The Neumann gap of a polyomino of 24 squares

· · · A B · · ·
· · · C · · · ·
D E · F G · · ·
· H I J · · · ·
K L · M N O P ·
Q · · R S T U V
W · · X · · · ·

With ∂ψ/∂n = 0 on the boundary of these 24 unit squares, the continuum −∇² has λ₁ = 0. Bound λ₂. Where does the comparison with a graph lose?

Bounds are rounded outwards (lower ones down, upper ones up). Widths come from the printed bounds.

Let m be the mean of ψ on a square. Over adjacent pairs, Σ(m − m′)² ≤ ∫|∇ψ|², and the variance within the squares is at most ∫|∇ψ|²/π². Adding the variances between and within them gives 1/λ₂ ≤ 1/a + 1/π², where a is the gap of the squares' graph Laplacian.

Dropping RS, ST and TU leaves a tree. Join every pair of squares by its path. By Cauchy–Schwarz, 24/a is at most the largest total length of the paths through one link.

link | smaller side | sizes | each side's summed distances to it | total length
JM | MNOPRSTUVX | 10, 14 | 23, 40 | 10×14 + 14×23 + 10×40 = 862
IJ | DEHIKLQW | 8, 16 | 20, 45 | 8×16 + 16×20 + 8×45 = 808
HI | DEHKLQW | 7, 17 | 13, 61 | 7×17 + 17×13 + 7×61 = 767
MN | NOPSTUV | 7, 17 | 13, 57 | 7×17 + 17×13 + 7×57 = 739
NO | OPTUV | 5, 19 | 7, 75 | 5×19 + 19×7 + 5×75 = 603
FJ | ABCFG | 5, 19 | 7, 61 | 5×19 + 19×7 + 5×61 = 533
HL | KLQW | 4, 20 | 6, 81 | 4×20 + 20×6 + 4×81 = 524
KL | KQW | 3, 21 | 3, 101 | 3×21 + 21×3 + 3×101 = 429
OP | PUV | 3, 21 | 3, 95 | 3×21 + 21×3 + 3×95 = 411
CF | ABC | 3, 21 | 3, 81 | 3×21 + 21×3 + 3×81 = 369
KQ | QW | 2, 22 | 1, 122 | 2×22 + 22×1 + 2×122 = 310
PU | UV | 2, 22 | 1, 116 | 2×22 + 22×1 + 2×116 = 298
AC | AB | 2, 22 | 1, 102 | 2×22 + 22×1 + 2×102 = 270
EH | DE | 2, 22 | 1, 88 | 2×22 + 22×1 + 2×88 = 242
MR | RX | 2, 22 | 1, 74 | 2×22 + 22×1 + 2×74 = 214
QW | W | 1, 23 | 0, 144 | 23 + 144 = 167
UV | V | 1, 23 | 0, 138 | 23 + 138 = 161
AB | B | 1, 23 | 0, 124 | 23 + 124 = 147
DE | D | 1, 23 | 0, 110 | 23 + 110 = 133
OT | T | 1, 23 | 0, 100 | 23 + 100 = 123
RX | X | 1, 23 | 0, 96 | 23 + 96 = 119
FG | G | 1, 23 | 0, 86 | 23 + 86 = 109
NS | S | 1, 23 | 0, 86 | 23 + 86 = 109

So a ≥ 12/431 and λ₂ ≥ 0.0277. The full Laplacian has the diagonal (2, 1, 2, 1, 2, 3, 1, 3, 2, 3, 2, 2, 3, 3, 3, 2, 2, 3, 3, 3, 3, 1, 1, 1). With 0.0527 taken off it, the pivots are 1.95, 0.434, 0.826, 0.947, 0.892, 1.74, 0.371, 1.83, 1.40, 0.764, 1.95, 0.471, 1.08, 2.02, 2.45, 1.54, 0.420, −0.082, 61.0, 3.05, 1.99, 0.445, 0.179, 0.0025. Only R's is negative, so a > 0.0527 and λ₂ ≥ 0.0524. From above, try a bilinear ψ with these corner values:

  ·   ·   ·   4   4   4   ·   ·   ·
  ·   ·   ·   3   4   4   ·   ·   ·
 14  14  13   3   3   2   ·   ·   ·
 14  14  11   3   1   2   ·   ·   ·
 19  16  12   0  −6 −14 −17 −18   ·
 20  19  16  −9 −10 −14 −17 −18 −19
 22  22   · −12 −12 −14 −17 −19 −19
 23  23   · −13 −13   ·   ·   ·   ·

Summed from A to X, ∫|∇ψ|² = (4 + 0 + 4 + 0 + 34 + 16 + 10 + 88 + 622 + 262 + 52 + 148 + 352 + 256 + 54 + 6 + 40 + 40 + 64 + 54 + 16 + 4 + 6 + 6)/6 = 1069/3, ∫ψ² = (508 + 576 + 382 + 7056 + 6100 + 232 + 148 + 6364 + 1828 + 136 + 12346 + 9004 + 1576 + 4480 + 8676 + 11028 + 15520 + 4180 + 5656 + 8676 + 11350 + 12658 + 18228 + 5628)/36 = 38084/9 and ∫ψ = 5/4. Without its mean, ψ gives λ₂ ≤ 0.0843. On triangles of diameter h, Crouzeix–Raviart elements with Liu's correction, and conforming linear ones, give these lower and upper bounds:

h | edges | lower | upper | width/upper | time
1 | 166 | 0.0626 | 0.0846 | 26% | 9 ms
1/2 | 620 | 0.0678 | 0.0768 | 12% | 20 ms
1/4 | 2392 | 0.0702 | 0.0739 | 5.0% | 40 ms
1/8 | 9392 | 0.0712 | 0.0727 | 2.1% | 0.3 s (also bounding λ₃ to λ₆)

Test each step on an accurate normalized trial state, of energy 0.07193 (uncertified). Its Σ(m − m′)² is 0.0549, which is 76% of that energy. Its means carry 99.5% of the norm, and their Rayleigh quotient on the graph is 0.0552, against a ≈ 0.0528. The largest jumps in m are 0.11 at IJ, 0.11 at HI, 0.095 at JM and 0.063 at MN.